Stretching zero-point energy of vinyl acetate

Consider the 6 bonds to hydrogen of vinyl acetate (SMILES C=COC(C)=O), with the dihedrals O–C–O–C near 0° and C–C–O–C near 180°, leaving out all other motion: 1 and 2 are C–H (1.101 Å, a = 1.92 Å⁻¹); 3 is C–H (1.096 Å, a = 1.91 Å⁻¹); 4 is C–H (1.092 Å, a = 1.9 Å⁻¹); 5 is C–H (1.091 Å, a = 1.9 Å⁻¹); 6 is C–H (1.092 Å, a = 1.91 Å⁻¹). With Δrᵢ a bond's extension and aᵢ its Morse parameter, let xᵢ = aᵢΔrᵢ ∈ ℝ, pᵢ = −i∂/∂xᵢ and yᵢ = 1 − exp(−xᵢ). Wilson's kinetic matrix and B3LYP/def2-SVP force constants, rounded and without couplings under 0.4%, give symmetric matrices g and f. In cm⁻¹, H = p·gp + y·fy, with

p·gp = 66.8(p₁² + p₂²) + 66.1(p₃² + p₆²) + 65.5(p₄² + p₅²) − 3p₁p₂ − 3.6(p₁p₃ + p₂p₃) − 4.9p₅p₆,
y·fy = 36400(y₁² + y₂²) + 38000y₃² + 39700y₄² + 39900y₅² + 39100y₆² + 310y₁y₂.

Bound its lowest eigenvalue E. All claims are about this model, not about experiment.

Bounds, including any figure marked "at least", are rounded outwards (lower ones down, upper ones up); within lower bounds, ε and d·η/2 are rounded up, and the bonds' energies down. The percentages below come from the printed numbers.

Uncoupled, each bond would be a Morse oscillator with energy √(gᵢᵢfᵢᵢ) − gᵢᵢ/4, in all 2·1542.633 + 1568.341 + 1596.185 + 1600.242 + 1591.116 = 9441.150. Since |2gᵢⱼpᵢpⱼ| ≤ ε(gᵢᵢpᵢ² + gⱼⱼpⱼ²) for ε = |gᵢⱼ|/√(gᵢᵢgⱼⱼ), and likewise for f, paying for the cross terms leaves the shares (0.949, 0.949, 0.944, 1, 0.962, 0.962) of the gᵢᵢ and (0.995, 0.995, 1, 1, 1, 1) of the fᵢᵢ. So E ≥ 2·1499.39 + 1524.25 + 1596.18 + 1569.85 + 1560.9 = 9249.96, and with one quantum in bond 1 the next level is at least 12153.67.

Completing a square with any vector field F(x) gives p·gp ≥ div F − F·g⁻¹F. Take F = N(y − η) for a matrix N with diagonal d, so that div F = Σdᵢ(1 − yᵢ), and put η = f⁻¹d/2. What remains is a quadratic form, and

E ≥ tr N − d·η/2 whenever f − Nᵀg⁻¹N ⪰ 0.

For N = diag(1523.2, 1523.2, 1541.7, 1612.5, 1586.3, 1577.3) that matrix has the pivots 1620, 1360, 6.70, 2.96, 1430, 3.08, and E ≥ 9364.2 − 95.42. The choice N = √(gf) makes the matrix vanish. Its trace is half the sum of the harmonic frequencies 3056.7, 3146.8, 3163.0, 3201.9, 3225.1, 3284.4, which before their rounding is at least 9538.9255. It has d = (1559.05, 1559.05, 1584.58, 1612.56, 1616.34, 1607.36) and η = (0.0213, 0.0213, 0.0208, 0.0203, 0.0203, 0.0206), whose unrounded values give d·η/2 ≤ 99.0287.

From above, take the product of exp(−bᵢ(1 − mᵢ)xᵢ + bᵢyᵢ), with b = (23.34, 23.34, 23.98, 24.62, 24.68, 24.32) and means ⟨y⟩ = m = (0.0213, 0.0213, 0.0209, 0.0203, 0.0203, 0.0206). Its energy is 4670.90 (kinetic) + 4671.23 (variances) + 99.16 (m·fm). Ritz's method multiplies it by polynomials in y. Each distance below is to the best opposite bound, 9439.906936 or 9439.906937, relative to the anharmonic correction 99.0287.

method | bound | distance | time
N diagonal | ≥ 9268.78 | 173% | 30 ms
N on bonds that meet (14 entries) | ≥ 9439.8968 | 0.010% | 30 ms
N full (36 entries) | ≥ 9439.8968 | 0.010% | 9 ms
degree 0 (1 function) | ≤ 9441.3 | 1.4% | 30 ms
degree 2 (28 functions) | ≤ 9439.927 | 0.020% | 40 ms
degree 4 (210 functions) | ≤ 9439.906965 | 2.9×10⁻⁵% | 50 ms
degree 6 (924 functions) | ≤ 9439.906937 | 1.0×10⁻⁶% | 70 ms

Temple's inequality, with the variance 0.001617 at degree 6 and the next level's bound 12153.67, gives E ≥ 9439.906936. That beats the full N. So 9439.906936 ≤ E ≤ 9439.906937 for vinyl acetate, and the uncoupled value is too high by at least 1.2.

Forcing some entries of N to zero, and maximizing its trace again, shows what the 5 kinds of pair with the largest |NᵢⱼNⱼᵢ| are worth; the loss is the fall in the lower bound. Couplings are relative to the geometric mean of the diagonal, and the correlation of the y's is the Ritz state's.

pairs | bonds | in g | in f | correlation | loss
(5,6) | C–H, C–H | −0.037 | 0 | −0.018 | 59
(1,3) (2,3) | C–H, C–H | −0.027 | 0 | −0.014 | 59
(1,2) | C–H, C–H | −0.022 | 0.004 | −0.013 | 28
(1,4) (2,4) | C–H, C–H | 0 | 0 | 0.000 | <0.3
(1,5) (2,5) | C–H, C–H | 0 | 0 | −1×10⁻¹¹ | <0.3

For other masses, recalculate the full N, and the Ritz value at degree 6 with b and m adapted to the new g. A deuteron on bond 1 makes g₁₁ = 35.99 and 9032.506 ≤ E ≤ 9032.518. A deuteron on bond 3 makes g₃₃ = 35.61 and 9025.582 ≤ E ≤ 9025.594. A deuteron on bond 4 makes g₄₄ = 35.33 and 9019.1939 ≤ E ≤ 9019.2040. A deuteron on bond 5 makes g₅₅ = 35.33 and 9017.801 ≤ E ≤ 9017.813. A deuteron on bond 6 makes g₆₆ = 35.61 and 9019.541 ≤ E ≤ 9019.554. In this model deuterium therefore prefers bond 5 (C–H), by at least 1.3 cm⁻¹.

Gaps and ratios use the printed bounds unless stated. Intermediate decimals and uncertified values are each rounded from full precision. The final lower bound is from Temple's inequality.